TM gap above band 4 of a centred rectangular photonic crystal of round rods, with plane group c2mm

Light in the plane of an infinite crystal obeys −∇²E = (2πν)² εE, for the field perpendicular to the plane, where ν is 1 over the vacuum wavelength. The cell is spanned by perpendicular vectors of lengths 1 and 1.5, with the extra translation (1/2, 1/2). With centres in fractional coordinates, ε = 4 in discs of radius 0.09 centred at (0, 0.2) and (0, 0.8); ε = 4 in discs of radius 0.07 centred at (1/4, 0) and (1/4, 1/2); and ε = 1 elsewhere. Bound max ν₄(k) and min ν₅(k) over the Brillouin zone.

Bounds, including that on |k|, are rounded outwards (lower ones down, upper ones up). So are the percentages that bound gap/midgap, which come from the printed bounds on ν.

Wave vectors are listed in the reciprocal basis, so exp(2πi G·r) is periodic for integers G = (h, j) with h + j even, and |G|² = h² + (4/9)j². The discs fill f = 4×π×0.09²/1.5 ≈ 0.06786 and 4×π×0.07²/1.5 ≈ 0.04105 of the cell. So ε has mean 1.327 and Fourier coefficients 3 × Σ f F S, where F = 2J₁(x)/x at x = 2π|G| × radius, and S is the mean of exp(−2πi G·r) over the centres. These are the first few, with each entry calculated from unrounded values:

G | G² | x | F | S | coefficient
(1, 1) | 13/9 | 0.68, 0.53 | 0.943, 0.965 | 0.309, 0 | 0.059
(0, 2) | 16/9 | 0.75, 0.59 | 0.931, 0.958 | −0.809, 1 | −0.035
(2, 0) | 4 | 1.13, 0.88 | 0.848, 0.906 | 1, −1 | 0.061
(1, 3) | 5 | 1.26, 0.98 | 0.813, 0.884 | −0.809, 0 | −0.134
(2, 2) | 52/9 | 1.36, 1.06 | 0.786, 0.867 | −0.809, −1 | −0.236
(0, 4) | 64/9 | 1.51, 1.17 | 0.741, 0.838 | 0.309, 1 | 0.150
(3, 1) | 85/9 | 1.74, 1.35 | 0.667, 0.788 | 0.309, 0 | 0.042

Write [g] for a function's matrix in the kept plane waves. Ritz's method, with [ε], gives upper bounds. By Cauchy–Schwarz, multiplication by a positive g is at least the operator that is [1/g]⁻¹ on those waves and 0 on the rest. Apply that to g = c − ε, with a constant c > 4. The omitted waves then decouple and see ε = c. So replacing [ε] by c − [1/g]⁻¹ gives lower bounds, so long as each omitted wave has |k + G|² ≥ cν².

Symmetry and time reversal leave 1/4 of the zone, a quadrilateral with corners Γ = (0, 0), (0, 1), (13/18, 0) and (5/18, 1). There |k| ≤ 0.723, so c = (least omitted |G| − 0.723)²/1.46², rounded down, serves up to ν = 1.46. Where a coarse search puts the edges:

waves | next G² | c | ν₄ at (13/24, 0) | ν₅ at Γ | time
17 | 64/9 | 1.77 | ≤ 1.074, no lower bound | ≤ 1.165, no lower bound | 5 ms
43 | 20 | 6.59 | [0.996, 1.051] | [1.131, 1.161] | 11 ms
133 | 541/9 | 23.1 | [1.0382, 1.0432] | [1.1558, 1.1577] | 39 ms
347 | 149 | 61.8 | [1.0416, 1.0428] | [1.15703, 1.15749] | 0.3 s

With 347 waves, the symmetry points and corners have:

k | vacuum ν² | ν₄ | ν₅
Γ | 0, 13/9 (×4) | [1.003, 1.005] | [1.157, 1.158]
(1/2, 1/2) | 13/36 (×2), 5/4 (×2), 85/36 (×2) | [0.967, 0.968] | [1.245, 1.247]
(0, 1) | 4/9 (×2), 1 (×2), 25/9 (×4) | [0.861, 0.863] | [1.372, 1.374]
(13/18, 0) | 0.52 (×3), 1.63, 2.30 (×2) | [1.003, 1.005] | [1.336, 1.338]

The quadratic form is convex in k. So on a triangle, the top Ritz value in the centre's four lowest states is greatest at a corner, and bounds ν₄ from above. Five triangles give ν₄ ≤ 1.0955:

corners | its ν there
Γ, (0, 1), (5/36, 1/2) | 1.0934, 0.8772, 0.9629
Γ, (13/36, 0), (1/2, 1/2) | 1.0473, 1.0626, 0.9982
Γ, (1/2, 1/2), (5/18, 1) | 1.0955, 1.0158, 1.0690
(5/36, 1/2), (0, 1), (5/18, 1) | 0.9654, 0.8753, 1.0202
(13/36, 0), (13/18, 0), (1/2, 1/2) | 1.0628, 1.0697, 1.0060

For ν₅, take the lower-bound form, replace it by its tangent in k at the centre, and add a large penalty, of rank four, on its own four lowest states there. The least eigenvalue is then at most ν₅², and concave in k, so it's least at a corner. Five triangles give ν₅ ≥ 1.0289, as the worst cell keeps the better bound that the same test gave on a larger cell, from which it was cut:

corners | its ν there | bound kept from a larger cell
Γ, (0, 1), (5/36, 1/2) | 1.0671, 1.3366, 1.1974 | –
Γ, (1/2, 1/2), (5/36, 1/2) | 1.0636, 1.2001, 1.1694 | –
Γ, (13/18, 0), (1/2, 1/2) | 1.0212, 1.2227, 1.2123 | 1.0289 on Γ, (13/18, 0), (5/18, 1)
(5/36, 1/2), (0, 1), (5/18, 1) | 1.1804, 1.3581, 1.3227 | –
(5/36, 1/2), (1/2, 1/2), (5/18, 1) | 1.1803, 1.1881, 1.2997 | –

Now bisect the worst cell repeatedly, each half keeping its parent's bound if that is better.

triangles | max ν₄ ≤ | min ν₅ ≥ | gap/midgap ≥ | time
2 + 2 | 1.1842 | 1.0174 | not proved | 0.2 s
5 + 5 | 1.0955 | 1.0289 | not proved | 0.5 s
20 + 20 | 1.0509 | 1.1475 | 8.7% | 2.1 s
80 + 80 | 1.0443 | 1.1570 | 10.2% | 9.6 s

So 1.0443 < ν < 1.1570 has no TM mode. Conversely ν₄ ≥ 1.0430 at about (0.490, 0.016) and ν₅ ≤ 1.15749 at Γ, which encloses both edges and limits the ratio to 10.5%. Before rounding, the cutoff's uncertainty in those two levels makes up 92% of the enclosures' combined width. Those two Ritz states hold 69% and 11% of their electric energy where ε = 4.

TE modes fill this gap: band 4 runs from below 0.946 at (0, 1) to above 1.177 at (13/18, 0).

With 149 waves and other sizes:

radius | max ν₄ | min ν₅
0.075, 0.055 | [1.118, 1.129] | [1.179, 1.182]
0.085, 0.065 | [1.061, 1.071] | [1.164, 1.167]
0.095, 0.075 | [1.011, 1.021] | [1.143, 1.147]
0.105, 0.085 | [0.967, 0.976] | [1.116, 1.122]

Raising ε anywhere lowers every frequency, so 1.071 < ν < 1.143 stays free of TM modes even if each radius errs independently by up to 0.005.